The mixture A₅B₃C₃ in a two-dimensional trap, with Gaussian forces

Five bosons A of mass 1, three bosons B of mass 4 and three bosons C of mass 3 move in ℝ², each with p²/2m + ½mx² (ħ = ω = 1). A pair at distance r has V = 0 for AA, V = −2 exp(−r²) for AB, V = −0.5 exp(−r²) for AC, V = −exp(−r²) for BB, V = −2 exp(−r²) for BC and V = 0.5 exp(−r²) for CC. E is the ground-state energy.

Bounds, including those on the pairs' levels, are rounded outwards (lower ones down, upper ones up). The gap and percentages come from the printed numbers.

The total mass is 5 + 12 + 9 = 26. Post's identity makes H − 1 a sum of pair terms ½wp² + ½kr² + V, with k = mm′/26 and w = (m + m′)²/(26mm′). Bazley's projection certifies their levels.
pair | number | k | w | √(wk) | first order | level ≥
AA | 10 | 1/26 | 2/13 | 0.07692 | 0.0769 + 0 | 0.0769
AB | 15 | 2/13 | 25/104 | 0.1923 | 0.1923 − 0.8889 | −1.1184
AC | 15 | 3/26 | 8/39 | 0.1538 | 0.1538 − 0.2143 | −0.1102
BB | 3 | 8/13 | 2/13 | 0.3077 | 0.3077 − 0.6667 | −0.4216
BC | 9 | 6/13 | 49/312 | 0.2692 | 0.2692 − 1.2632 | −1.2331
CC | 3 | 9/26 | 2/13 | 0.2308 | 0.2308 + 0.3000 | 0.4903
So E ≥ 1 + 10 × 0.0769 − 15 × 1.1184 − 15 × 0.1102 − 3 × 0.4216 − 9 × 1.2331 + 3 × 0.4903 = −27.5518.

The internal kinetic energy of A₅, B₃ and C₃ can be reshared, since any normalized mix of pᵢ − P/N, pⱼ − P′/N′ and two species' relative momentum is conjugate to r, with P and P′ their total momenta. A share s from N bosons of total mass M gives like pairs w = 4s/M, and n unlike pairs √w = Σ√(s(N − 1)²/Mn) + √((M + M′)²/26MM′n). A gives 0.024 (was 5/26) to AA, 0.778 (was 6/13) to AB and 0.198 (was 9/26) to AC; B gives 0.409 (was 5/26) to AB, 0.238 (was 6/13) to BB and 0.353 (was 9/26) to BC; C gives 0.221 (was 5/26) to AC, 0.751 (was 6/13) to BC and 0.028 (was 9/26) to CC (1.0 s to optimize).
pair | w, rounded down | √(wk) | first order | level ≥
AA | 0.024 × 4/5 ≥ 0.019200 | 0.02717 | 0.0272 + 0 | 0.0271
AB | [√(0.778 × 16/75) + √(0.409 × 1/45) + √(289/23400)]² ≥ 0.37683 | 0.2408 | 0.2408 − 0.7797 | −0.9334
AC | [√(0.198 × 16/75) + √(0.221 × 4/135) + √(98/8775)]² ≥ 0.15376 | 0.1332 | 0.1332 − 0.2321 | −0.1530
BB | 0.238 × 1/3 ≥ 0.079333 | 0.2210 | 0.2210 − 0.7358 | −0.5739
BC | [√(0.353 × 1/27) + √(0.751 × 4/81) + √(49/2808)]² ≥ 0.19273 | 0.2982 | 0.2982 − 1.2149 | −1.1587
CC | 0.028 × 4/9 ≥ 0.012444 | 0.06563 | 0.0656 + 0.4203 | 0.3997
Now E ≥ 1 + 10 × 0.0271 − 15 × 0.9334 − 15 × 0.1530 − 3 × 0.5739 − 9 × 1.1587 + 3 × 0.3997 = −25.9759.

From above take exp(−½Σar²), with a = 0.067 for AA, 0.58 for AB, 0.26 for AC, 1.2 for BB, 1.2 for BC and 0.33 for CC. A pair has ⟨r²⟩ = R and ⟨exp(−r²)⟩ = (1 + R)^(−1), where R is its resistance in a network of conductances a. Modes within A have stiffness 5 × 0.067 + 3 × 0.58 + 3 × 0.26 = 2.855, within B have stiffness 5 × 0.58 + 3 × 1.2 + 3 × 1.2 = 10.1 and within C have stiffness 5 × 0.26 + 3 × 1.2 + 3 × 0.33 = 5.89. Energies are rounded up.
pair | R | (1/2)a(1/m + 1/m′) | (1/2)kR | ⟨V⟩ | all such pairs
AA | 2/2.855 ≈ 0.7005 | 0.06700 | 0.01348 | 0 | 0.80480
AB | (4/5)/2.855 + (2/3)/10.1 + 1/11.565 ≈ 0.43268 | 0.36250 | 0.03329 | −1.39598 | −15.00285
AC | (4/5)/2.855 + (2/3)/5.89 + 1/8.718 ≈ 0.5081 | 0.17334 | 0.02932 | −0.33154 | −1.93320
BB | 2/10.1 ≈ 0.19802 | 0.30000 | 0.06093 | −0.83471 | −1.42134
BC | (2/3)/10.1 + (2/3)/5.89 + 1/13.493 ≈ 0.25331 | 0.35000 | 0.05846 | −1.59577 | −10.68579
CC | 2/5.89 ≈ 0.33956 | 0.11000 | 0.05877 | 0.37326 | 1.62609
With the centre of mass, E ≤ −25.6122.

So −25.9759 ≤ E ≤ −25.6122. The gap 0.3637 is 0.83% of the trial state's Σ|⟨V⟩| = 43.9, and resharing closed 81% of Post's. Gaussians of the unrounded widths overshoot the reshared levels by totals of 0.0008 for AA, 0.0925 for AB, 0.0314 for AC, 0.0013 for BB, 0.0164 for BC and 0.1520 for CC, leaving 0.0693 for the trial state's extra kinetic energy and rounding. Attraction wins, as E is below the free 11. Without the trap this state has internal energy −28.571 or less, so some of the atoms bind by themselves.

Changing only AB gives:
V for AB | A's share to AB | Post | reshared | upper
2 exp(−r²) | 0.277 | −2.565 | −1.715 | 5.072
−exp(−r²) | 0.636 | −16.652 | −15.839 | −15.554
−4 exp(−r²) | 0.881 | −51.576 | −48.195 | −47.654